The hyperfine ground state of a copper complex with 12 nuclei

A spin 1/2, S₁, has H = Σ A S₁·I (model values, MHz) with 1 × ⁶³Cu (I = 3/2, A = 30), 4 × ³⁵Cl (I = 3/2, A = 24), 4 × ¹⁴N (I = 1, A = 20), 1 × ¹⁴N (I = 1, A = 12) and 2 × ³¹P (I = 1/2, A = −3). Bound the lowest energy E₀.

Bounds are rounded outwards (lower ones down, upper ones up), term by term in the sums for δ. Errors come from the printed bounds.

E₀ is at least the sum of the minima of H's parts, and for spins a ≤ b a dot product lies between −a(b+1) and ab. Nucleus by nucleus, E₀ ≥ −30×(1/2)×(3/2 + 1) − 4×24×(1/2)×(3/2 + 1) − 4×20×(1/2)×(1 + 1) − 12×(1/2)×(1 + 1) − 2×3×(1/2)×(1/2) = −251.

Call the groups' total spins S₂ to S₆. A star of bonds has no sign problem, so by Perron–Frobenius the ground state has each at its largest size, K = 3/2 for S₂, 4×3/2 = 6 for S₃, 4×1 = 4 for S₄, 1 for S₅ and 2×1/2 = 1 for S₆. Lieb–Mattis gives its total spin, S = |3/2 + 6 + 4 + 1 − 1 − 1/2| = 11. The collinear state gives E₀ ≤ −(1/2)×(30×3/2 + 24×6 + 20×4 + 12×1 + 3×1) = −142, and group by group E₀ ≥ −30×(1/2)×(3/2 + 1) − 24×(1/2)×(6 + 1) − 20×(1/2)×(4 + 1) − 12×(1/2)×(1 + 1) − 3×(1/2)×1 = −185.

Slice the couplings into nested layers, each with one coupling to a sum of spins S(…):
  6 S₁·S₂ ≥ −6×(1/2)×(3/2 + 1) = −7.5
  4 S₁·S(2,3) ≥ −4×(1/2)×(15/2 + 1) = −17
  8 S₁·S(2,3,4) ≥ −8×(1/2)×(23/2 + 1) = −50
  12 S₁·S(2,3,4,5) ≥ −12×(1/2)×(25/2 + 1) = −81
  −3 S₁·S₆ ≥ −3×(1/2)×1 = −1.5
So E₀ ≥ −157.

The negative couplings give at least −1.5, and the positive ones can be treated better. For spin 1/2 and A > 0 the ground state has every group up and the central spin down, mixed with single flip-flops. Its energy is −ΣAK/2 − δ, where the secular equation reads δ = Σ A²K/(2ΣAK + 2δ − A). Here 2ΣAK = 562 and A²K = 30²×3/2 = 1350, 24²×6 = 3456, 20²×4 = 1600, 12²×1 = 144. The right side falls with δ, so upper and lower bounds alternate, starting from half the largest A:
  δ ≤ 15 gives δ ≥ 1350/562 + 3456/568 + 1600/572 + 144/580 ≥ 2.4 + 6.08 + 2.79 + 0.24 = 11.51
  δ ≥ 11.51 gives δ ≤ 1350/555.02 + 3456/561.02 + 1600/565.02 + 144/573.02 ≤ 2.44 + 6.17 + 2.84 + 0.26 = 11.71
  δ ≤ 11.71 gives δ ≥ 1350/555.42 + 3456/561.42 + 1600/565.42 + 144/573.42 ≥ 2.43 + 6.155 + 2.829 + 0.251 = 11.665
  δ ≥ 11.665 gives δ ≤ 1350/555.33 + 3456/561.33 + 1600/565.33 + 144/573.33 ≤ 2.431 + 6.157 + 2.831 + 0.252 = 11.671
So E₀ ≥ −1.5 − (562/4 + 11.671) = −153.671.

From above, couple spins of sizes a and b to c (a ⊗ b → c), step by step. In a coupled state Sᵢ acts as gᵢS(X) (projection theorem), with g = 1 at first. Joining X to Y adds the energy G times the product S(X)·S(Y), where G = Σ A gᵢgⱼ over the bonds between them:
  Align S(1,6) to 3/2: g = 1/3 for spin 1/2 and 2/3 for spin 1, inner bonds −3×0.5 = −1.5.
  Align S(2,3,4,5) to 25/2: g = 2/25 for spin 1, 3/25 for spin 3/2, 8/25 for spin 4 and 12/25 for spin 6.
  S(1,6) with S(2,3,4,5), 3/2 ⊗ 25/2 → 11: product (132 − 3.75 − 168.75)/2 = −20.25, G = 30×(3/25)×(1/3) + 24×(1/3)×(12/25) + 20×(8/25)×(1/3) + 12×(2/25)×(1/3) = 562/75, energy −151.74.
So E₀ ≤ −1.5 − 151.74 = −153.24, with S = 11.

Diagonalizing 48 states certifies −153.6650 ≤ E₀ ≤ −153.6649 MHz. Measured from the upper end, and relative to the 11.6649 that it gains below the collinear state, the errors are 834% for nuclei, 269% for groups, 29% for layers, 0.052% for δ and 3.6% for the coupled state. At total Sᶻ = 11, ⟨Sᶻ⟩ ≈ −0.457 for S₁, 1.481 for S₂, 5.936 for S₃, 3.963 for S₄, 0.993 for S₅ and −0.917 for S₆, which add up to it apart from rounding.